A two-dimensional donor in a 60° sector: Temple and Lehmann bounds

In effective atomic units, H = −½∇² − 2/r acts in the 2D continuum region r < 1.5, 0 < φ < π/3, with ψ = 0 at r = 1.5 and ψ = 0 on the flat part of the boundary. Enclose E, the lowest level with the angular factor sin 3φ. Levels are counted within that sector.

Bounds, including intermediate ones, are rounded outwards (lower ones down, upper ones up). Gaps and percentages come from the printed numbers.

If E < ρ ≤ E₂, the second level, then (H − E)(H − ρ) ≥ 0. That gives Temple's E ≥ ⟨H⟩ − variance/(ρ − ⟨H⟩) whenever ⟨H⟩ < ρ. Removing the wall at r = 1.5 lowers every level, to the Coulomb level n = 3 + 3/2 = 9/2, so E₂ ≥ −2²/(2·4.5²) ≥ −0.09877. A share 0.088 of the kinetic energy holds −2/r above its level n = 7/2, −(8/49)/0.088. The other 0.912 sees the empty cavity, whose second level exceeds 21.17, so E₂ ≥ 0.912·21.17 − (8/49)/0.088 ≥ 17.45. The tangent 2/r ≤ (23/32)/r² + 32/23 turns the empty cavity's Bessel order 3 into 11/4. That function's second positive zero exceeds 9.429, so E₂ ≥ 9.429²/4.5 − 32/23 ≥ 18.36. Rounding down, take ρ = 18.

The angular factor is an eigenfunction of the angular Laplacian with eigenvalue −9. Put r = 1.5x and write the radial function as r³ f(x). On 0 < x < 1,
  Hf = [−2x f″ − 14f′ − 12f]/(9x).
The measure is x⁷ dx, and f needs f(1) = 0. The first three basis functions are
  f₁ = 1 − x,  Hf₁ = (2/9)/x + 4/3
  f₂ = x − x²,  Hf₂ = −(14/9)/x + 20/9 + (4/3)x
  f₃ = x² − x³,  Hf₃ = −32/9 + (14/3)x + (4/3)x²
i, j | ⟨fᵢ, fⱼ⟩ | ⟨fᵢ, Hfⱼ⟩ | ⟨Hfᵢ, Hfⱼ⟩
1, 1 | 1/360 | 17/756 | 536/1701
1, 2 | 1/495 | 29/1620 | 547/1701
2, 2 | 1/660 | 271/17820 | 142/405
1, 3 | 1/660 | 13/891 | 5549/17010
2, 3 | 1/858 | 58/4455 | 3299/8910
3, 3 | 1/1092 | 149/12870 | 5374/13365

Alone, f₁ has ⟨H⟩ = 170/21 ≈ 8.095 and variance 47.91. Subtracting 47.91/9.905 ≈ 4.837 gives E ≥ 3.25.
The 2×2 secular equation 567ε² − 17721ε + 95656 = 0 has roots 6.9381 and 24.316 (rounded up), so E ≤ 6.9381. Lehmann's vector, which maximizes the Temple bound, is near
  f = 5f₁ − 4f₂ = 5 − 9x + 4x²,
  Hf = (22/3)/x − 20/9 − (16/3)x,
with ⟨H⟩ = 7438/1071 ≈ 6.94491 and variance 0.2645. Subtracting 0.2645/11.06 ≈ 0.02392 gives E ≥ 6.9209.
The 3×3 secular equation 567ε³ − 43551ε² + 816530ε − 3757936 = 0 has roots 6.9376, 18.652 and 51.221 (rounded up), so E ≤ 6.9376. Lehmann's vector is near
  f = 13f₁ − 15f₂ + 4f₃ = 13 − 28x + 19x² − 4x³,
  Hf = (236/9)/x − 272/9 − (4/3)x + (16/3)x²,
with ⟨H⟩ ≈ 6.9443 and variance 0.2281. Subtracting 0.2281/11.06 ≈ 0.0206 gives E ≥ 6.9237.

More polynomials close the gap, which is given relative to Δ = E₂ − E ≈ 11.6:
functions | Ritz upper | Temple with Ritz's vector | Lehmann lower | gap/Δ | seconds
1 | 8.1 | 3.2 | 3.2 | 0.42 | 0.001
2 | 6.939 | 6.885 | 6.922 | 0.0015 | 0.008
3 | 6.938 | 6.905 | 6.925 | 0.0011 | 0.003
4 | 6.93435 | 6.93375 | 6.93421 | 1.2e-5 | 0.009
6 | 6.93432864 | 6.93432750 | 6.93432826 | 3.3e-8 | 0.006

The lower bound that each floor gives, with three functions (the last is min Hψ/ψ for a polynomial with one node):
floor | ρ | Lehmann
free atom | −0.09877 | no bound
shared kinetic energy | 17.45 | 6.9242
inverse-square tangent | 18.36 | 6.9256
local energy | 18.5 | 6.9259
At ρ = 18, raising the lower bound from 6.925 to 6.93432826 closes 72% of the 3-function gap.

Local-energy bounds on the same level as the outer wall moves:
outer wall's r | lower | upper
1.05 | 15.454 | 15.455
1.35 | 8.824 | 8.825
1.5 | 6.934 | 6.935
1.95 | 3.722 | 3.723